Making a bootstrap see the offset charge of a Cooper-pair box with Josephson energy −3 cos φ

An island has H = 4(n − g)² + V in units of e²/2C, with V = −3 cos φ and offset charge g = 0.4. The phase has period 2π, and n = −i d/dφ counts Cooper pairs, with no cut-off. Bound the ground energy E₀.

Bounds, including those on the charging energy, ε and the shift, are rounded outwards (lower ones down, upper ones up). Gaps and percentages come from the printed numbers.

The charging energy is 4n² − 3.2n + 0.64. With u = exp(iφ), n − g has the same commutators as n, so squares alone can't prove more than the ground energy at g = 0. But charges are integers, which makes P = n(n − 1) nonnegative.

Subtracting
  1.5n(n − 1)
leaves the charging energy 2.5n² − 1.7n + 0.64, which is at least 0.351 for all real n. Its offset can only raise the energy, so E₀ ≥ 0.351 + min ε, where ε is the local energy of any exp F under 2.5n² + V. Take
  F = 0.6 cos φ
  ∂F = −0.6 sin φ
  ε = −0.45 − 1.5 cos φ + 0.45 cos 2φ
A sum of squares proves ε ≥ −1.53, so E₀ ≥ −1.179. With more harmonics,
  F = 0.82 cos φ − 0.04 cos 2φ
  ε = −0.8485 − 0.786 cos φ + 0.4405 cos 2φ − 0.164 cos 3φ + 0.008 cos 4φ
Now ε ≥ −1.36, so E₀ ≥ −1.009. On the charge states −1, 0, 1, 2,
  H = [7.84, −1.5, 0, 0; −1.5, 0.64, −1.5, 0; 0, −1.5, 1.44, −1.5; 0, 0, −1.5, 10.24],
and the vector (0.17, 1, 0.75, 0.1) gives E₀ ≤ −0.7531.

Level L imposes ⟨O†O⟩ ≥ 0 on products of up to L of V's exponentials, or up to L − 1 and one charge, and ⟨O†PO⟩ ≥ 0 on products of up to L − 1. The duals are checked exactly. The gap is the distance to the best upper bound, relative to the shift E₀(g) − E₀(0) ≈ 0.181.

L | free moments | lower bound without P | with P | gap | seconds
1 | 5 | −1.24 | −1.16 | 2.2 | 0.02
2 | 11 | −0.965 | −0.769 | 0.074 | 0.02
3 | 17 | −0.9395 | −0.75599 | 0.0020 | 0.03
4 | 23 | −0.93701 | −0.7556347 | 4.2×10⁻⁵ | 0.04
5 | 29 | −0.936831 | −0.75562721 | 8.3×10⁻⁷ | 0.06

A trial state with |n| ≤ 30 gives E₀ ≤ −0.75562706. At g = 0, the last bound without P and a similar trial state put E₀(0) in [−0.936831, −0.93681849], so the shift lies in [0.1811912, 0.1812040]. At level 2 the heaviest term with P is about 2.2 O†PO, with O ≈ 1 − 0.1u − 0.2u⁻¹, rounded to tenths and without any smaller terms.

kept at level 3 (selected cases) | lower bound | part of the full gain
no P | −0.9395 | 0%
only ⟨P⟩ ≥ 0 | −0.9030 | 19.9%
⟨O†PO⟩ with up to one exponential | −0.7688 | 93.0%
everything | −0.7560 | 100%

The last optimum without P has ⟨n⟩ = g and ⟨n(n − 1)⟩ = −0.072, which no integer charge allows.

As the offset varies:

g | E₀, from level 3 and a trial state
0.1 | [−0.9235, −0.9197]
0.2 | [−0.8766, −0.8731]
0.3 | [−0.8120, −0.8107]
0.5 | [−0.73344, −0.73326]